Energy bounds for the spin-½ Ising–Heisenberg chain with random bonds

An infinite chain has spins Sₙ of length ½ (ħ = 1). A bond of type A adds 0.5 SᶻₙSᶻₙ₊₁ to H, and one of type B adds Sₙ·Sₙ₊₁. Each bond is independently A with probability 1/3. Bound the ground-state energy per site, e.

Bounds are rounded outwards (lower ones down, upper ones up). Gaps and percentages come from the printed numbers.

Share each term equally among the windows of three spins that hold it. H is the sum of the windows' operators, so e is at least the mean of their lowest levels.

bonds | frequency | operator | lowest level
AA | 1/9 | 0.25 Sᶻ₁Sᶻ₂ + 0.25 Sᶻ₂Sᶻ₃ | −0.125
AB | 2/9 | 0.25 Sᶻ₁Sᶻ₂ + 0.5 S₂·S₃ | −(2 + √17)/16 ≈ −0.3827
BA | 2/9 | 0.5 S₁·S₂ + 0.25 Sᶻ₂Sᶻ₃ | −(2 + √17)/16 ≈ −0.3827
BB | 4/9 | 0.5 S₁·S₂ + 0.5 S₂·S₃ | −0.5

So e ≥ −0.4062.

On four spins equal shares give −0.4103. Shares may depend on the word, if they still add up along the chain. These optimized and rounded ones do better:

bonds | frequency | operator | lowest level
AAA | 1/27 | 0.5 Sᶻ₂Sᶻ₃ | −0.125
AAB | 2/27 | 0.3 Sᶻ₂Sᶻ₃ + 0.1 S₃·S₄ | −(1 + √13)/40 ≈ −0.1151
ABA | 2/27 | 0.2 Sᶻ₁Sᶻ₂ + 0.8 S₂·S₃ + 0.2 Sᶻ₃Sᶻ₄ | −(2 + √17)/10 ≈ −0.6123
ABB | 4/27 | 0.2 Sᶻ₁Sᶻ₂ + 0.6 S₂·S₃ + 0.3 S₃·S₄ | −0.5050
BAA | 2/27 | 0.1 S₁·S₂ + 0.3 Sᶻ₂Sᶻ₃ | −(1 + √13)/40 ≈ −0.1151
BAB | 4/27 | 0.1 S₁·S₂ + 0.1 Sᶻ₂Sᶻ₃ + 0.1 S₃·S₄ | −(2 + √17)/40 ≈ −0.1531
BBA | 4/27 | 0.3 S₁·S₂ + 0.6 S₂·S₃ + 0.2 Sᶻ₃Sᶻ₄ | −0.5050
BBB | 8/27 | 0.3 S₁·S₂ + 0.4 S₂·S₃ + 0.3 S₃·S₄ | −(5 + 2√7)/20 ≈ −0.5146

So e ≥ −0.3919.

From above, cut the chain into blocks in symmetrized ground states, so that cut bonds average to zero. For example, open blocks have ground energies −0.125 for A, −0.750 for B, −0.375 for AAA, −0.890 for AAB, −0.809 for ABA, −1.090 for ABB, −1.508 for BAB and −1.616 for BBB. Cuts chosen from left to right, each after seeing the bonds of the longest allowed block and the next bond, give e ≤ −0.306 for blocks of up to 2 spins, −0.337 for 4, −0.349 for 6, −0.354 for 8 and −0.356 for 10.

In the optimized lower bounds below, each window may pass to the next any operator on their common spins, which can beat the shares printed above. A gap is the distance to −0.356, as a fraction of |e| ≈ 0.356.

spins | words | equal shares | gap | optimized | gap | time
3 | 4 | −0.4062 | 14% | −0.4062 | 14% | 0.08 s
4 | 8 | −0.4103 | 15% | −0.389 | 9.3% | 0.3 s
5 | 16 | −0.390 | 9.6% | −0.374 | 5.1% | 1 s
6 | 32 | −0.389 | 9.3% | −0.370 | 3.9% | 9 s

Hence −0.370 ≤ e ≤ −0.356. The lower bound comes from the optimized windows of six spins in this table, by a separate certificate that is not printed. As an uncertified estimate, a matrix-product state on a typical sample of 1500 bonds has −0.361 per site, which suggests that roughly 36% of this gap is the upper bound's.